# Turning a rounded numerical certificate into a proof: one F–F σ bond and one lone pair of F₂ at 1.65 Å

F₂, with its nuclei 1.65 Å apart along z. We keep 4 electrons in 3 localized RHF/cc-pVTZ orbitals, and freeze the other 14. Filled in the mean field: 1 = σ(F1–F2), 2 = p(F2). Empty: 3 = σ*(F1–F2).

H = Σ h_pq E_pq + ½ Σ (pq|rs) (E_pq E_rs − δ_qr E_ps), where E_pq = a†_p↑ a_q↑ + a†_p↓ a_q↓. It is defined by these rounded integrals, in millihartree, with h_pq = h_qp and (pq|rs) = (qp|rs) = (rs|pq). Any others are zero.
h11 = −2561, h22 = −2800, h33 = −2252, h13 = 474
(11|11) = 669, (11|22) = 578, (11|33) = 661, (22|22) = 929, (22|33) = 600, (33|33) = 688
(12|12) = 24, (13|13) = 277, (23|23) = 26
(22|13) = −249
(12|23) = −24

Proved bounds are rounded outwards, and the gaps between them come from the printed numbers. Means, estimates and other approximate numbers below are rounded one at a time, so a list of them can miss its exact total in the last digit, and one that shows as zero may just be small.

Let E be the lowest energy of 4 electrons with total spin 0. A numerical solver can find a sum of squares that nearly equals H − L, but its output is inexact, so it proves nothing as it stands. The aim is to repair it while giving up as little of L as possible. We keep very few digits here, so that the cost of each step shows.

## A trial state

H is small enough to diagonalize numerically, so we use the ground state and its energy to choose a short trial state, allowing up to nine configurations and 30 determinants in all. For an upper bound, mix these configurations, where |220⟩ means a†_1↑ a†_1↓ a†_2↑ a†_2↓ acting on the vacuum, and so on:
φ1 = |220⟩
φ2 = |022⟩
The determinant |220⟩ has the energy −2·2561 − 2·2800 + 669 + 929 + 4·578 − 2·24 = −6860. By the Slater–Condon rules, the lower triangle of ⟨φi|H + 6860|φj⟩ is
φ1: 0
φ2: 277, 721
Take ψ = 20 φ1 − 7 φ2. Then ⟨ψ|H + 6860|ψ⟩ = −42231 and ⟨ψ|ψ⟩ = 449, so E ≤ −6860 − 42231/449 ≤ −6954.0.

## The solver's answer

Let e_pqrs = E_pq E_rs − δ_qr E_ps, n_p = E_pp and T_pq = E_pq + E_qp, with numbers in place of subscripts, as in e1123, let N count the electrons, and let S² be the square of their total spin. P_pp = a_p↓ a_p↑ and P_pq = a_q↓ a_p↑ + a_p↓ a_q↑ remove singlet pairs. R_pq = (√2 a_q↑ a_p↑, a_q↓ a_p↑ + a_q↑ a_p↓, √2 a_q↓ a_p↓) removes a triplet pair. S_pq = ½ a_p† σ a_q, with σ the Pauli matrices, is a spin vector. Products of vectors are summed over their components. We give the solver a small penalty, refined over three runs, that favours using fewer operators. The solver says that H − L ≈ Σ G_XY X†Y + Z, with L = −6954.5, where
Z = (N − 4)(−1361 + 244 n1 + 352 n2 + 261 n3 − 51 T13) − 110 S²
vanishes on the states in question. G should be positive semidefinite, which would make the first part a sum of squares. It has these blocks, shown by their lower triangles.

Block 1:
P11†: 34
P22†: 49, 69
P33†: 13, 18, 5
P13†: −12, −16, −4, 4

Block 2:
R12†: 42
R23†: 41, 40

Block 3:
R13†: 151

Block 4:
n1: 3
E13: 32, 316
n2: −3, −32, 3
E31: 11, 107, −11, 36
n3: 3, 32, −3, 11, 3

Block 5:
S11: 17
S13: −41, 99
S22: −13, 31, 10
S31: 14, −33, −10, 11
S33: 11, −26, −8, 9, 7

Block 6:
S12: 1
S21: 16, 228
S23: 16, 218, 209
S32: 0, −5, −5, 0

## What is wrong with it

First, the identity isn't exact. To find the error ε = H − L − Z − Σ G X†Y, put everything in normal order, using
P_pr†P_qs = e_pqrs + e_psrq, halved for each P with two equal indices
R_pr†R_qs = e_pqrs − e_psrq
E_qp†E_rs = e_pqrs + δ_qr E_ps
S_qp†S_rs = ¾ δ_qr E_ps − ¼ e_pqrs − ½ e_psrq
The adjoints of P and R give the same two-electron terms, along with one-electron terms and constants from their commutators. An operator and its adjoint have the same mean in a real state, so we count them together. For example, here are a few coefficients in H, less those in Z and in each block that has them:
e1111: 334.5 − 326.5 − 17 − 3 + 12.75 = 0.75
e1122: 578 − 651 − 42 + 6 − 6.5 + 114.5 = −1
e1133: 661 − 560 − 4 − 151 − 6 + 60.5 = 0.5
e1322: −498 + 102 + 82 + 86 + 10.5 + 218 = 0.5
e1331: 277 − 110 − 4 + 151 − 352 + 38.5 = 0.5
Altogether,
ε = −3.5 + 0.5 E11 − E13 + 3.25 E22 + 1.25 E33 + 0.75 e1111 − 0.5 e1113 − e1122 + 0.5 e1133 − e1212 + 0.25 e1221 + 0.5 e1232 + 0.5 e1313 + 0.5 e1322 + 0.5 e1331 − 1.5 e1333 − 1.5 e2233 + 0.5 e2323 + 0.25 e2332 + 0.25 e3333

Second, an optimal G has eigenvalues at zero, and rounding pushes some of them below it. The blocks' lowest eigenvalues, rounded down and checked exactly, are −0.97, −0.02, 151, −0.86, −0.49 and −0.74.

## The crudest repair

The mean of each E is at most 2 in size, and that of each e at most 4. Adding up the sizes of the coefficients gives ε ≥ −3.5 − 2·6 − 4·10 = −55.5. A block whose lowest eigenvalue is −η is at least −η Σ X†X, and each X†X is at most its largest eigenvalue:
block 1: Σ X†X ≤ 1 + 1 + 1 + 2 = 5
block 2: Σ X†X ≤ 6 + 6 = 12
block 4: Σ X†X ≤ 4 + 2 + 4 + 2 + 4 = 16
block 5: Σ X†X ≤ 0.75 + 1.5 + 0.75 + 1.5 + 0.75 = 5.25
block 6: Σ X†X ≤ 1.5 + 1.5 + 1.5 + 1.5 = 6
So E ≥ −6954.5 − 55.5 − 5·0.97 − 12·0.02 − 16·0.86 − 5.25·0.49 − 6·0.74 = −7035.8625.

## Using the number of pairs

That allows every term of ε to be as bad as the limits of 2 and 4 permit, all at once, although its mean in ψ is only about 0.5. A better way is to treat ε like a Hamiltonian. For a fixed number of particles it is a constant plus a sum over pairs, with its one-particle part shared among each particle's partners. So it is at least that constant, plus the number of singlet pairs times the lowest singlet eigenvalue of that two-particle matrix, and the same for triplets. Here the electrons form 3 singlet and 3 triplet pairs, and the 2 holes 1 and 0. With the eigenvalues rounded down,
by electrons, ε ≥ −3.5 − 3·0.07 − 3·0.28 = −4.55
by holes, ε ≥ −1.5 − 0.03 = −1.53

The same method applies to the sum of the terms −η Σ X†X, whose mean in ψ is about −11.4. By electrons, it is at least −5.09 − 3·3.6 − 3·0.43 = −17.18. By holes, it is at least −10.32 − 2.07 = −12.39. So E ≥ −6954.5 − 1.53 − 12.39 = −6968.42.

## Letting the pair blocks absorb the errors

An error only matters in the directions where G is nearly zero. Elsewhere G can absorb it for nothing. The blocks of P and R are themselves a two-particle matrix for electrons, and those of their adjoints are one for holes. So add ε, and the terms −η Σ X†X of all the other blocks, to one of these before taking its lowest eigenvalues.
With blocks 1, 2 and 3, by holes, the sum is at least −11.82 + 0.97 = −10.85.
So E ≥ −6954.5 − 10.85 = −6965.35.

## Raising only the cheap diagonal entries

Adding η to every diagonal entry of a block costs η times the mean of Σ X†X. It may be cheaper to raise only the entries that its negative directions need, and among those to prefer an X†X with a small mean in ψ.
In block 4 the means are about 3.56, 0.22, 4.00, 1.78 and 0.44. Adding 0.8 for n1, 0.7 for n2, 0.8 for E31 and 1.8 for n3 makes it positive.
In block 5 the means are about 0.00, 0.16, 0.00, 1.34 and 0.00. Adding 1 for S11, 0.8 for S22, 0.4 for S31 and 0.6 for S33 makes it positive.
In block 6 the means are about 0.16, 0.00, 0.00 and 1.34. Adding 1.4 for S12, 1.2 for S23 and 0.4 for S32 makes it positive.
With these in place of the terms in η, the sum by holes is at least −14.7 + 3.12 = −11.58. So E ≥ −6954.5 − 11.58 = −6966.08.

## Writing out the squares instead

Another way to make a block positive is to write it as explicit squares. Complete the square on its largest diagonal entry, round the coefficients, and repeat until only rounding errors are left. Squares are positive however they are rounded, and what is left of the block joins ε.
block 4: 316|E13 + 0.1 n1 − 0.1 n2 + 0.34 E31 + 0.1 n3|²
block 5: 99|S13 − 0.41 S11 + 0.31 S22 − 0.33 S31 − 0.26 S33|²
block 6: 228|S21 + 0.07 S12 + 0.96 S23 − 0.02 S32|²
With no terms in η, the sum by holes is then at least −2.14 + 0.31 = −1.83. So E ≥ −6954.5 − 1.83 = −6956.33.

## What each repair costs

| repair | loss from L, in millihartree |
| --- | --- |
| adding up the sizes | 81.4 |
| counting pairs | 13.9 |
| absorbing the errors | 10.8 |
| raising only the cheap entries | 11.6 |
| writing out the squares | 1.83 |

## Result

So, rounding outwards, −6956.4 ≤ E ≤ −6954.0 is proved for this Hamiltonian. The window is 2.4 millihartree wide. Diagonalizing in floating point gives E ≈ −6954.5, which isn't part of the proof.

# The same method for one F–F σ bond and one lone pair of F₂ at 2.45 Å

F₂, with its nuclei 2.45 Å apart along z. We keep 4 electrons in 3 localized RHF/cc-pVTZ orbitals, and freeze the other 14. Filled in the mean field: 1 = σ(F1–F2), 2 = p(F2). Empty: 3 = σ*(F1–F2).

H = Σ h_pq E_pq + ½ Σ (pq|rs) (E_pq E_rs − δ_qr E_ps), where E_pq = a†_p↑ a_q↑ + a†_p↓ a_q↓. It is defined by these rounded integrals, in millihartree, with h_pq = h_qp and (pq|rs) = (qp|rs) = (rs|pq). Any others are zero.
h11 = −2048, h22 = −2657, h33 = −2058, h13 = 566
(11|11) = 532, (11|22) = 503, (11|33) = 556, (22|22) = 930, (22|33) = 533, (33|33) = 591
(12|12) = 21, (13|13) = 317, (23|23) = 24
(22|13) = −294
(12|23) = −22

Let E be the lowest energy of 4 electrons with total spin 0.

## A trial state

H is small enough to diagonalize numerically, so we use the ground state and its energy to choose a short trial state, allowing up to nine configurations and 30 determinants in all. For an upper bound, mix these configurations, where |220⟩ means a†_1↑ a†_1↓ a†_2↑ a†_2↓ acting on the vacuum, and so on:
φ1 = |220⟩
φ2 = |022⟩
The determinant |220⟩ has the energy −2·2048 − 2·2657 + 532 + 930 + 4·503 − 2·21 = −5978. By the Slater–Condon rules, the lower triangle of ⟨φi|H + 5978|φj⟩ is
φ1: 0
φ2: 317, 153
Take ψ = 10 φ1 − 8 φ2. Then ⟨ψ|H + 5978|ψ⟩ = −40928 and ⟨ψ|ψ⟩ = 164, so E ≤ −5978 − 40928/164 ≤ −6227.5.

## The solver's answer

The solver says that H − L ≈ Σ G_XY X†Y + Z, with L = −6227.7, where
Z = (N − 4)(−1451 + 195 n1 + 376 n2 + 228 n3 − 126 T13) − 43 S²
vanishes on the states in question. G should be positive semidefinite, which would make the first part a sum of squares. It has these blocks, shown by their lower triangles.

Block 1:
P11†: 25
P22†: 25, 61
P33†: 20, 21, 16
P13†: 0, −22, 0, 13

Block 2:
P12†: 1
P23†: −1, 1

Block 3:
R12†: 3

Block 4:
R13†: 45

Block 5:
n1: 26
E13: 70, 189
n2: −26, −71, 26
E31: 55, 149, −56, 117
n3: 26, 71, −26, 56, 27

Block 6:
S12: 0
S21: 3, 81
S23: 3, 82, 82
S32: 0, −2, −2, 0

## What is wrong with it

First, the identity isn't exact.
For example, here are a few coefficients in H, less those in Z and in each block that has them:
e1111: 266 − 227.25 − 12.5 − 26 = 0.25
e1122: 503 − 592.5 − 1 − 3 + 52 + 40.5 = −1
e1133: 556 − 444.5 − 13 − 45 − 52 = 1.5
e1221: 21 − 43 − 1 + 3 + 20.25 = 0.25
e2233: 533 − 625.5 − 1 + 52 + 41 = −0.5
Altogether,
ε = 3.7 − 0.5 E11 − E13 + 0.25 E22 − 3.25 E33 + 0.25 e1111 + 2 e1113 − e1122 + 1.5 e1133 + 0.5 e1212 + 0.25 e1221 − e1223 + 1.5 e1232 − e1313 + 2 e1322 − 2 e1333 + 0.25 e2222 − 0.5 e2233 + 0.5 e2332 + 0.25 e3333

Second, an optimal G has eigenvalues at zero, and rounding pushes some of them below it. The blocks' lowest eigenvalues, rounded down and checked exactly, are −0.71, 0, 3, 45, −0.98 and −0.51.

## The crudest repair

Adding up the sizes of the coefficients gives ε ≥ 3.7 − 2·5 − 4·14.5 = −64.3. A block whose lowest eigenvalue is −η is at least −η Σ X†X, and each X†X is at most its largest eigenvalue:
block 1: Σ X†X ≤ 1 + 1 + 1 + 2 = 5
block 5: Σ X†X ≤ 4 + 2 + 4 + 2 + 4 = 16
block 6: Σ X†X ≤ 1.5 + 1.5 + 1.5 + 1.5 = 6
So E ≥ −6227.7 − 64.3 − 5·0.71 − 16·0.98 − 6·0.51 = −6314.29.

## Using the number of pairs

That allows every term of ε to be as bad as the limits of 2 and 4 permit, all at once, although its mean in ψ is only about −0.9. A better way is to treat ε like a Hamiltonian. Here the electrons form 3 singlet and 3 triplet pairs, and the 2 holes 1 and 0. With the eigenvalues rounded down,
by electrons, ε ≥ 3.7 − 3·2.75 − 3·3.05 = −13.7
by holes, ε ≥ −3.3 − 3.25 = −6.55

The same method applies to the sum of the terms −η Σ X†X, whose mean in ψ is about −11.3. By electrons, it is at least −3.55 − 3·4 − 3·0.4 = −16.75. By holes, it is at least −11.76 − 0.23 = −11.99. So E ≥ −6227.7 − 6.55 − 11.99 = −6246.24.

## Letting the pair blocks absorb the errors

The blocks of P and R are themselves a two-particle matrix for electrons, and those of their adjoints are one for holes. So add ε, and the terms −η Σ X†X of all the other blocks, to one of these before taking its lowest eigenvalues.
With blocks 1, 2, 3 and 4, by holes, the sum is at least −15.06 + 2.45 = −12.61.
So E ≥ −6227.7 − 12.61 = −6240.31.

## Raising only the cheap diagonal entries

In block 5 the means are about 2.44, 0.78, 4.00, 1.22 and 1.56. Adding 0.4 for n1, 0.2 for E13, 1.4 for n2, 0.4 for E31 and 1.1 for n3 makes it positive.
In block 6 the means are about 0.59, 0.00, 0.00 and 0.91. Adding 0.2 for S12, 1.1 for S21 and 0.2 for S32 makes it positive.
With these in place of the terms in η, the sum by holes is at least −14.9 + 3.2 = −11.7. So E ≥ −6227.7 − 11.7 = −6239.4.

## Writing out the squares instead

block 5: 189|E13 + 0.37 n1 − 0.38 n2 + 0.79 E31 + 0.38 n3|²
block 6: 82|S21 + S23 + 0.04 S12 − 0.02 S32|²
With no terms in η, the sum by holes is then at least 1.2036 − 2.95 = −1.7464. So E ≥ −6227.7 − 1.7464 = −6229.4464.

## What each repair costs

| repair | loss from L, in millihartree |
| --- | --- |
| adding up the sizes | 86.6 |
| counting pairs | 18.5 |
| absorbing the errors | 12.6 |
| raising only the cheap entries | 11.7 |
| writing out the squares | 1.75 |

## Result

So, rounding outwards, −6229.5 ≤ E ≤ −6227.5 is proved for this Hamiltonian. The window is 2.0 millihartree wide. Diagonalizing in floating point gives E ≈ −6227.6, which isn't part of the proof.